Rydberg blockade on a king's graph with vacancies (14 atoms), at detuning Δ = 0

14 atoms sit on a square grid of spacing 1 (dots are empty):
  1  .  2  .  3
  .  4  .  5  6
  7  .  8  9 10
 11 12 13 14  .
A radius of 1.6 blockades 26 pairs. No such pair may be doubly excited. In units of half the Rabi frequency, H = −Σ σˣᵢ − Δk on the allowed configurations, where k counts excited atoms and Δ = 0. Bound the lowest energy E₀.

Bounds, including those on Hψ/ψ, ⟨k⟩ and the cliques' levels, are rounded outwards (lower ones down, upper ones up). Widths come from the printed bounds.

Keeping the blockade only inside the cliques {1,4}, {2}, {3}, {5,6,9,10}, {7,11,12}, {8,13,14} enlarges the space, which can only lower the energy. Each clique is then a superatom whose drive grows as √size, with lowest level −√4 = −2, −√3 > −1.733, −√2 > −1.415 and −√1 = −1, so E₀ ≥ −2 − 2×1.733 − 1.415 − 2×1 = −8.881.

Off-diagonal elements are ≤ 0, so E₀ ≥ min Hψ/ψ for any ψ > 0 (Barta). The N(k) configurations with k excitations leave at most F(k) atoms free to be excited. Take ψ = 0.65ᵏ. Then Hψ/ψ (last column) is lowest for an excited set that leaves the most free:
k | N | such a set | its free atoms | F | −k/0.65 − 0.65F ≥
0 | 1 | {} | {1…14} | 14 | −9.1
1 | 14 | {1} | {2,3,5…14} | 12 | −9.34
2 | 65 | {1,2} | {3,6…14} | 10 | −9.58
3 | 126 | {1,2,3} | {7…14} | 8 | −9.82
4 | 105 | {1,2,3,7} | {8,9,10,13,14} | 5 | −9.41
5 | 35 | {1,2,3,7,10} | {8,13} | 2 | −9
6 | 4 | {1,2,3,7,8,10} | {} | 0 | −9.24
So this ψ gives E₀ ≥ −9.82. From above, ψ = 0.6ᵏ weights the rows by N×0.36ᵏ ≈ 1, 5.04, 8.42, 5.88, 1.76, 0.212, 0.00871. The unrounded weights give ⟨k⟩ ≥ 2.135, so E₀ ≤ −(2/0.6)⟨k⟩ ≤ −7.11.

Now let ψ be any function of k. Barta gives E₀ ≥ −9.52 if every ratio r(k) = ψ(k+1)/ψ(k) has F(k)r(k) ≤ 9.52 − k/r(k−1). Rounding each down:
  r(0) = 9.52/14 → 0.68
  r(1) = (9.52 − 1/0.68)/12 → 0.6707
  r(2) = (9.52 − 2/0.6707)/10 → 0.6538
  r(3) = (9.52 − 3/0.6538)/8 → 0.6164
  r(4) = (9.52 − 4/0.6164)/5 → 0.6061
  r(5) = (9.52 − 5/0.6061)/2 → 0.6352
and finally 9.52 − 6/0.6352 ≈ 0.074 ≥ 0. This is a tridiagonal eigenproblem with squared off-diagonals (k+1)F(k) = 14, 24, 30, 32, 25, 12. Rayleigh's upper bound replaces F(k) by its mean (k+1)N(k+1)/N(k), giving 14, 2²×65/14 ≈ 18.6, 3²×126/65 ≈ 17.4, 4²×105/126 ≈ 13.3, 5²×35/105 ≈ 8.33, 6²×4/35 ≈ 4.11.

Or each excited atom brings its own factor:
atoms | neighbours | factor | true occupation ≈
1 | 1: {4} | 0.89 | 0.45
2 | 2: {4,5} | 0.89 | 0.42
3 | 3: {5,6} | 0.83 | 0.35
11 | 11: {7,12} | 0.58 | 0.22
7 | 7: {4,11,12} | 0.58 | 0.19
4 | 4: {1,2,7,8} | 0.45 | 0.03
6 | 6: {3,5,9,10} | 0.4 | 0.08
10 | 10: {5,6,9,14} | 0.76 | 0.23
12 | 12: {7,8,11,13} | 0.58 | 0.07
13 | 13: {8,9,12,14} | 0.55 | 0.16
14 | 14: {8,9,10,13} | 0.55 | 0.09
5 | 5: {2,3,6,8,9,10} | 0.4 | 0.02
8 | 8: {4,5,9,12,13,14} | 0.55 | 0.13
9 | 9: {5,6,8,10,13,14} | 0.32 | 0.05
Of the 350 configurations, none is worse than the first of these three:
  none excited, all free: −2×0.89 − 0.83 − 0.45 − 2×0.4 − 3×0.58 − 3×0.55 − 0.32 − 0.76 ≥ −8.330
  {1,2,3,9} excited, {7,11,12} free: −2/0.89 − 1/0.83 − 1/0.32 − 3×0.58 ≥ −8.318
  {11} excited, {1…6,8,9,10,13,14} free: −1/0.58 − 2×0.89 − 0.83 − 0.45 − 2×0.4 − 3×0.55 − 0.32 − 0.76 ≥ −8.315
So E₀ ≥ −8.330, against −9.82 with one factor.

Barta's and Rayleigh's bounds, each optimized separately, with parameters counted after symmetry and widths relative to the 7.4881 that driving provably gains:
  ψ(k), from the two tridiagonal eigenvalues (6 parameters): [−9.5189, −7.1498], 32%
  a factor per excited atom (14 parameters): [−8.3138, −7.4677], 11%
  × a function of k (19 parameters): [−8.0518, −7.4722], 7.7%
  × a factor per free atom (30 parameters, 0.1 s): [−7.5814, −7.4871], 1.3%
  × pair factors at distance 2 in the blockade graph (54 parameters, 0.3 s): [−7.5394, −7.4874], 0.69%
  eigenvector (all 350 configurations): [−7.4882, −7.4881]

Eigenvectors also give E₀ ≥ −6.9028 at Δ = −0.25 and −8.153 at 0.25. By concavity in Δ, the ground state's ⟨k⟩ lies between 4(7.4881 − 6.9028) = 2.3412 and 4(8.153 − 7.4881) = 2.6596.